Frustrated array of π junctions at offset charge 1/2 on the body-centred tetragonal lattice: moment bootstrap

On the infinite body-centred tetragonal lattice (square layers, each site above the centre of a square), each site has a phase θ and an integer charge n = −i∂/∂θ. A site has 4 in-plane bonds and 8 interlayer bonds. With ν = n − 1/2 and θ_ij = θ_i − θ_j,
H = ½ Σ ν_i² + 0.05 Σ_in-plane cos θ_ij + 0.1 Σ_interlayer cos θ_ij.
Bound the ground-state energy per site, e.

Bounds and proved ranges are rounded outwards (lower ends down, upper ends up). Gaps come from the rounded bounds.

A first lower bound is an uncertainty relation. Let C + iS = −0.05 Σ_in-plane exp i(θ − θ_j) − 0.1 Σ_interlayer exp i(θ − θ_j) around a site, so that C² + S² ≤ 1. For A = ν − i(0.6)S, A†A ≥ 0 reads ν² ≥ 0.6C − 0.36S². A site's energy is at least ½ν² − ½C ≥ 0.18C² − 0.2C − 0.18, so e ≥ −53/225. Using instead ν² ≥ 1/4 and C ≤ 1 gives −3/8.

Trial states give the upper bounds 0.0258 from a mean-field product with ⟨n⟩ = 0.50 and |⟨exp iθ⟩| = 0.64; 0.0240 from a product of clusters of 4 sites.

The bootstrap works with the moments of a large periodic lattice's ground state, which stays a ground state when averaged over the space group, complex conjugation, the global phase and (θ, ν) → (−θ, −ν). Let 1 be a neighbour of site 0 across an in-plane bond and 2 be a neighbour across an interlayer bond, with a prime for another such neighbour, and average over the choices. Products are Weyl-ordered. Then
e = ½⟨ν²⟩ + 0.1⟨cos(θ₀ − θ₁)⟩ + 0.4⟨cos(θ₀ − θ₂)⟩.
Minimizing this under constraints that the ground state obeys gives a lower bound. For any operators O, the matrix ⟨O†O′⟩ is positive (positivity), and ⟨[H, O]⟩ = 0 (stationarity). As no O can lower the energy, the matrix G(O, O′) = ½⟨O†[H, O′] + O′†[H, O]⟩ is positive too (stability). For example,
⟨[H, ν₀ exp i(θ₀ − θ₁)]⟩ = 0.025 + 0.075⟨cos(θ₁ − θ₁′)⟩ + 0.4⟨cos(θ₁ − θ₂)⟩ − ⟨ν₀ν₁ cos(θ₀ − θ₁)⟩ + ⟨ν₀² cos(θ₀ − θ₁)⟩ − 0.025⟨cos(2θ₀ − 2θ₁)⟩ − 0.075⟨cos(2θ₀ − θ₁ − θ₁′)⟩ − 0.4⟨cos(2θ₀ − θ₁ − θ₂)⟩ = 0
⟨[H, ν₀ exp i(θ₀ − θ₂)]⟩ = 0.05 + 0.1⟨cos(θ₁ − θ₂)⟩ + 0.35⟨cos(θ₂ − θ₂′)⟩ − ⟨ν₀ν₂ cos(θ₀ − θ₂)⟩ + ⟨ν₀² cos(θ₀ − θ₂)⟩ − 0.05⟨cos(2θ₀ − 2θ₂)⟩ − 0.1⟨cos(2θ₀ − θ₁ − θ₂)⟩ − 0.35⟨cos(2θ₀ − θ₂ − θ₂′)⟩ = 0
G(ν, ν) = −0.1⟨cos(θ₀ − θ₁)⟩ − 0.4⟨cos(θ₀ − θ₂)⟩
G(exp(iθ), exp(iθ)) = 1/2
G(ν exp(iθ), ν exp(iθ)) = 1/8 + (3/2)⟨ν²⟩ − 0.1⟨cos(θ₀ − θ₁)⟩ − 0.4⟨cos(θ₀ − θ₂)⟩
G(exp(iθ), ν exp(iθ)) = 1/4 + ⟨ν²⟩

The first rung is positivity for the operators 1, ν₀, and ν_j and exp ±iθ_0j for the 12 neighbours j of site 0. Later rungs add stationarity and stability, which grow with the moments in use, and these groups of operators (not counting any that the first rung has):
phases (13 operators): exp iθ within one step
doubles (24 operators): exp 2iθ_ij on bonds at site 0
kicks (74 operators): exp iθ_i times 1, ν_i, ν_j or exp iθ_ij on the same bonds
currents (48 operators): ν_i exp ±iθ_ij there
integers: ⟨O†N(N − 1)O′⟩ is positive for phase factors O, as N = n₀ or n₀ + n_j is a whole number
Each dual certificate is checked in interval arithmetic. Its residual is controlled by a priori bounds from ⟨ν²⟩ ≤ 1.3, which holds because e is at most the energy of n = 0.

Each row keeps the earlier constraints. Where there was a choice, the first column shows the gap that each candidate would leave, and the best was taken. Gaps to 0.0240 are relative to the best trial state's gain over the state n = 0, which is 1/8 − 0.0240 = 0.1010.
gap if added | added | moments | largest matrix | e ≥ | gap | seconds (other candidates excluded)
– | first rung | 28 | 38 | −0.0788 | 102% | 0.03
phases 102%, doubles 95%, kicks 64%, currents 64%, integers 77%, stationarity 102%, stability 102% | kicks | 101 | 74 | −0.0406 | 64% | 0.08
phases 64%, doubles 64%, currents 64%, integers 35%, stationarity 62%, stability 64% | integers | 350 | 74 | −0.0114 | 35% | 0.2
phases 35%, doubles 35%, currents 27%, stationarity 33%, stability 35% | currents | 359 | 86 | −0.0034 | 27% | 0.4
phases 27%, doubles 27%, stationarity 27%, stability 27% | doubles | 370 | 110 | −0.0030 | 27% | 0.4
phases 27%, stationarity 26%, stability 26% | stability | 1146 | 110 | −0.0026 | 26% | 7
phases 26%, stationarity 24% | stationarity | 1146 | 110 | −0.0001 | 24% | 6
– | phases | 1146 | 110 | −0.0001 | 24% | 8
The last rung has 89 stationarity equations. Its gap is 60% without integers, 29% without currents, 26% without stability, 26% without stationarity and still 24% without any one of kicks, doubles or phases.

Some optimal moments of the first and last rungs follow. They are uncertified, and quantities at an optimum use their unrounded values. Extremizing a moment on the last rung, with the energy held below the best trial state's, proves a range for it. A dash marks a first-rung moment that isn't in e, or a range that wasn't calculated.
moment | first rung | last rung | proved range
⟨ν²⟩ | 0.10 | 0.29 | 0.25 to 0.37
⟨cos(θ₀ − θ₁)⟩ | 0.19 | 0.37 | −0.02 to 0.50
⟨cos(θ₀ − θ₂)⟩ | −0.37 | −0.45 | −0.52 to −0.26
⟨ν₀ν₁⟩ | – | 0.007 | –
⟨cos(2θ₀ − 2θ₁)⟩ | – | 0.015 | –
At the last optimum, G(exp(iθ), ν exp(iθ))² ≤ G(exp(iθ), exp(iθ)) G(ν exp(iθ), ν exp(iθ)) reads 0.535² ≤ 0.500 × 0.696. In all, −0.0001 ≤ e ≤ 0.0240.

With kicks, integers, currents, doubles and stability added, at other Josephson couplings:
factor | e ≥ | trial state's e | ⟨ν²⟩
1/4 | 0.0970 | 0.1045 | 0.249 to 0.276
1/2 | 0.066 | 0.081 | 0.249 to 0.309
2 | −0.165 | −0.119 | 0.26 to 0.53
4 | −0.545 | −0.496 | 0.42 to 0.73